# A lower bound from separate bonds, with squares for the couplings between them: one C–H σ bond and one Ge–C σ bond of methylgermane with its C–Ge bond stretched to 2.75 Å

Methylgermane (CH₆Ge, SMILES C[GeH3]), with its C–Ge bond stretched from 1.96 to 2.75 Å. Bond lengths in Å: C–H4 1.09. We keep 4 electrons in 4 atom-centred combinations of RHF/def2-SVP orbitals, and freeze the other 40. They are 1 = sp(C→H4), 2 = s(H4), 3 = sp(C→Ge), 4 = sp(Ge→C). Only the Coulomb integrals (pp|qq) and the larger exchange integrals (pq|pq) are kept, and the mean field of the others is included in h.

H = Σ h_pq E_pq + ½ Σ (pq|rs) (E_pq E_rs − δ_qr E_ps), where E_pq = a†_p↑ a_q↑ + a†_p↓ a_q↓. It is defined by these rounded integrals, in millihartree, with h_pq = h_qp and (pq|rs) = (qp|rs) = (rs|pq). Any others are zero.
h11 = −1775, h22 = −1408, h33 = −1660, h44 = −1023, h12 = −397, h13 = −52, h14 = −14, h23 = −9, h24 = −33, h34 = −114
(11|11) = 794, (11|22) = 497, (11|33) = 575, (11|44) = 234, (22|22) = 802, (22|33) = 354, (22|44) = 186, (33|33) = 621, (33|44) = 280, (44|44) = 417
(13|13) = 56

Proved bounds are rounded outwards, the gaps between them come from the printed numbers, and a number after “at most” is rounded up. Means, estimates and other approximate numbers below are rounded one at a time, so a list of them can miss its exact total in the last digit, and one that shows as zero may just be small. The bounds and gains that are used to compare choices come from unrounded coefficients, so a proof with rounded ones can differ from them. Choices that are combined are tuned again together, so their gains do not simply add.

The aim is to bound the lowest energy E of 4 electrons from below, while solving nothing larger than two orbitals. Write E12 for E_pq with p = 1 and q = 2, n1 = E11, T12 = E12 + E21, d1 = n1 (n1 − 1)/2 for double occupation, and |X|² = X†X.

An exchange integral K = (pq|pq) contributes −½ K n_p n_q − 2K S_p·S_q + K P_pq to H, where S_p is the spin in orbital p and P_pq = (E_pq² + E_qp²)/2 moves a pair. Between fragments, count its first term as part of the Coulomb repulsion.

## Choosing the fragments

Keep together pairs of orbitals that form bonds in the Hartree–Fock state, and give each fragment the number of electrons that it has there, rounded:
A: orbitals 1 and 2, joined by h12 = −397, with two electrons
B: orbitals 3 and 4, joined by h34 = −114, with two electrons
Solving each bond in the mean field of the rest gives occupations near m = (1.1, 0.9, 1.1, 0.9). The potential that these put on each orbital from the other fragments is (812.3, 556.8, 920.3, 424.8). Measure each fragment's excess of electrons Q, and each bond's dipole D, from them:
QA = n1 + n2 − 2, QB = n3 + n4 − 2
DA = (n1 − n2)/2 − 0.1, DB = (n3 − n4)/2 − 0.1

Then, with the mean field's double counting as the constant,
H = −1394.65 + HA + HB + W − 52 T13 − 14 T14 − 9 T23 − 33 T24 − 112 S1·S3 + 56 P13
HA = −962.7 n1 − 851.2 n2 + 794 d1 + 802 d2 + 497 n1 n2 − 397 T12
HB = −739.7 n3 − 598.2 n4 + 621 d3 + 417 d4 + 280 n3 n4 − 114 T34
W = 330.25 QA QB + 240.5 QA DB + 120.5 QB DA + 145 DA DB

## A trial state

Each bond's lowest singlet comes from a 3 × 3 matrix. With the electrons created in the order of their orbitals, up before down, the fragments' states are close to
φA = 47|20⟩ + 50|↑↓⟩ − 50|↓↑⟩ + 37|02⟩, with ⟨HA⟩ ≈ −1980.2 and ⟨DA²⟩ ≈ 0.41
φB = 34|20⟩ + 50|↑↓⟩ − 50|↓↑⟩ + 27|02⟩, with ⟨HB⟩ ≈ −1196.9 and ⟨DB²⟩ ≈ 0.27
From the unrounded means, their product Φ has an energy of about −4571.7. Mixing in a little of what the couplings do to it, in amounts that are tuned numerically with the whole of H, gives
ψ = (1 − 0.09 DA DB + 0.03 E13 + 0.02 E24 + 0.05 E31 + 0.03 E32 + 0.02 E41 + 0.03 E42) Φ
and summing exactly over its determinants shows that E ≤ −4574.3.

## A first bound

Each T lies between −2 and 2, so the hops between fragments contribute at least −216. Each P_pq − 2 S_p·S_q is at least −1, as its two parts act on different occupations, so the exchange contributes at least −56. W has only cross terms, and since 2xy ≥ −x² − y², it becomes a sum of squares once enough of each Q² and D² is added. What is added is subtracted from that fragment's Hamiltonian. The amounts are tuned numerically. A Q² costs nothing so long as the fragment still prefers its own number of electrons, but a D² costs its mean value, so the tuning keeps those small.

Completing squares exactly, with the last Q eliminated, confirms that
W + 458 QA² + 221 QB² + 100 DA² + 140 DB² ≥ 0.
Subtract from each fragment's Hamiltonian all the terms that were added for it to complete squares, and also μQ, with μ = −87, which changes nothing as the Q add up to zero. Its lowest levels with each number of electrons, rounded down, are then these.

| fragment | 0 | 1 | 2 | 3 | 4 |
| --- | --- | --- | --- | --- | --- |
| A | −2007.0 | −1877.6 | −2022.2 | −1726.0 | −1702.8 |
| B | −1059.4 | −1140.7 | −1243.3 | −1221.0 | −1229.2 |

Adding the lowest of each gives E ≥ −1394.65 − 216 − 56 − 2022.2 − 1243.3 = −4932.15.

The lower bound is at most 357.9 below the upper bound. Evaluating each nonnegative part in ψ shows where that slack lies.

| part | slack |
| --- | --- |
| the bound on the hops | 214.5 |
| the bound on the exchange | 56.0 |
| the quadratic form | 76.2 |
| fragment A, above its lowest level | 2.2 |
| fragment B, above its lowest level | 8.8 |
| rounding of the total and of the rows above | 0.2 |

## What to improve

The couplings lower the energy from Φ to ψ by only about 2.6, as they act at second order, while this bound pays for them at first order. The cure is to use squares whose large part gives zero on Φ.

For the hops, it may help to use each bond's bonding and antibonding orbitals, which are nearly full and nearly empty unless the bond is stretched. Name them after the bond, with a star for antibonding. Before normalizing, simple ones are
A = (1, 1) and A* = (1, −1) on orbitals 1 and 2, with ⟨nA*⟩ ≈ 0.02 in φA
B = (1, 1) and B* = (1, −1) on orbitals 3 and 4, with ⟨nB*⟩ ≈ 0.11 in φB
Between the normalized orbitals, the hops are
−54 T(A, B) − 7 T(A, B*) − 12 T(A*, B) − 31 T(A*, B*)

With the best coefficients, better squares would gain this much (computed, not proved).

| better squares for | gain |
| --- | --- |
| the hops as they stand | 105.5 |
| the hops in terms of bonding and antibonding orbitals | 201.1 |
| the exchange | 41.8 |
| the dipoles | 81.6 |

Combined with the exchange and the dipoles, the two ways of treating the hops would gain about 251.1 and 322.9 in all, when tuned together. Treat the hops in terms of bonding and antibonding orbitals, the exchange and the dipoles.

Besides rounding, two things can make a proof fall short: its tuning leaves safety margins, and it doesn't split a coupling between two fragments if either unrounded part would be under a fifth of it.

## Squares for the hops that Pauli's principle blocks

A hop τ T between two nearly full orbitals p and q can hardly act. Summing over spin, |α a_p† − τ a_q†|²/α = τ T_pq + α (2 − n_p) + (τ²/α)(2 − n_q), in which both new terms nearly vanish on Φ. Between two nearly empty orbitals, use |α a_p + τ a_q|²/α in the same way. With α tuned, and rounding up,
−54 T(A, B) + 89.2(2 − nA) + 32.7(2 − nB) ≥ 0
−31 T(A*, B*) + 66 nA* + 14.6 nB* ≥ 0

## Squares for the charge transfer

Let [Q > 0] and [Q < 0] project on too many and too few electrons in the fragment of orbital p. Removing an electron from p either starts from Q > 0 or ends at Q < 0, so, summing over spin,
|α a_p [Q > 0] + τ a_q|²/α + |α′ a_p† [Q < 0] − τ a_q†|²/α′ = τ T_pq + α n_p [Q > 0] + (τ²/α) n_q + α′ (2 − n_p) [Q < 0] + (τ²/α′)(2 − n_q).
The terms with α and α′ act only on ionized fragments, whose levels have room to come down. A hop's coefficient can be split into a part τ for each of its ends, to use the room in both fragments. With tuned values, and rounding up,
−7 T(A, B*) + 36 nA [QA > 0] + 1.4 nB* + 43(2 − nA) [QA < 0] + 1.2(2 − nB*) ≥ 0
−7 T(A*, B) + 116 nA* [QA > 0] + 0.5 nB + 14(2 − nA*) [QA < 0] + 3.5(2 − nB) ≥ 0
−5 T(A*, B) + 4.9 nB [QB > 0] + 5.2 nA* + 57(2 − nB) [QB < 0] + 0.5(2 − nA*) ≥ 0

## Squares for the exchange

The spin S_p of one orbital in a bond turns the bond's singlet into its triplet. So does the anti-Hermitian spin current S_pq − S_qp, where S_pq = ½ a_p† σ a_q with σ the Pauli matrices. A combination Y of the two annihilates the singlet if, apart from its sign, the current's coefficient is the covalent amplitude divided by the sum of the ionic ones. Rounding that gives
Y1 = S1 − 0.6(S12 − S21)

For a spin S_r in another fragment, summing over components, |α Y_p + ½ τ S_r|²/α = τ S_p·S_r + α |Y_p|² + (τ²/4α) S_r², and α can grow until an excited level of p's fragment comes down to its ground state. With tuned values, and rounding up,
−112 S1·S3 + 262|Y1|² + 12 S3² ≥ 0

Removing a pair from orbital p, with b_p = a_p↓ a_p↑, either starts from Q > 0 in its fragment or ends at Q < −1. With brackets for the projectors on these, and e_p = 1 − n_p + d_p for an empty orbital, the squares |α b_p [Q > 0] + τ b_q|²/α + |α′ b_p† [Q < −1] + τ b_q†|²/α′ give, after rounding up,
56 P13 + 212 d1 [QA > 0] + 14.8 d3 + 283 e1 [QA < −1] + 11.1 e3 ≥ 0

## Squares for the dispersion

Give half of each product of two dipoles to each of its bonds. The terms of W with a dipole are then Σ D V, where the fields are
VA = 120.5 QB + 72.5 DB
VB = 240.5 QA + 72.5 DA
D doesn't vanish on a bond's state φ, but the anti-Hermitian current E_pq − E_qp excites φ in nearly the same way. So R = D + y (E_pq − E_qp) nearly annihilates it, when y minimizes the length of Rφ:
RA = DA − 0.42(E12 − E21), with ⟨|RA|²⟩ ≈ 0.000 in φA
RB = DB − 0.3(E34 − E43), with ⟨|RB|²⟩ ≈ 0.003 in φB
The current drops out of the cross term of the square w |R + V/2w|² = w |R|² + D V + V²/4w, because it commutes with V. That replaces D V by −V²/4w, a polarization energy, and subtracts w |R|² from the bond's Hamiltonian. So w can grow until that brings one of the bond's other levels down to φ. Tuning all the coefficients together gives w = 247 for A and w = 211 for B. What is left of W is its terms with two Q, which we call W′.

## The improved bound

Completing squares exactly, with the last Q eliminated, confirms that
W′ − VA²/988 − VB²/844 + 307 QA² + 179 QB² + 15 DA² + 10 DB² ≥ 0.
Subtract from each fragment's Hamiltonian all the terms that were added for it to complete squares, and also μQ, with μ = −86, which changes nothing as the Q add up to zero. Its lowest levels with each number of electrons, rounded down, are then these.

| fragment | 0 | 1 | 2 | 3 | 4 |
| --- | --- | --- | --- | --- | --- |
| A | −1979.1 | −1987.6 | −1992.6 | −1985.3 | −1760.9 |
| B | −1090.2 | −1218.0 | −1222.0 | −1217.7 | −1121.7 |

Adding the lowest of each gives E ≥ −1394.65 − 1992.6 − 1222 = −4609.25.

The lower bound is at most 35.0 below the upper bound. Evaluating each nonnegative part in ψ shows where that slack lies.

| part | slack |
| --- | --- |
| the squares for T(A, B) | 5.1 |
| the squares for T(A, B*) | 2.1 |
| the squares for T(A*, B) | 2.3 |
| the squares for T(A*, B*) | 2.9 |
| the squares for S1·S3 | 6.6 |
| the squares for P13 | 3.7 |
| the square with RA | 0.5 |
| the square with RB | 1.9 |
| the quadratic form | 4.9 |
| fragment A, above its lowest level | 2.2 |
| fragment B, above its lowest level | 2.6 |
| rounding of the total and of the rows above | 0.2 |

## Result

So, rounding outwards, −4609.3 ≤ E ≤ −4574.3 is proved for this Hamiltonian. The window is 35.0 millihartree wide. Diagonalizing in floating point gives E ≈ −4575.7, which isn't part of the proof.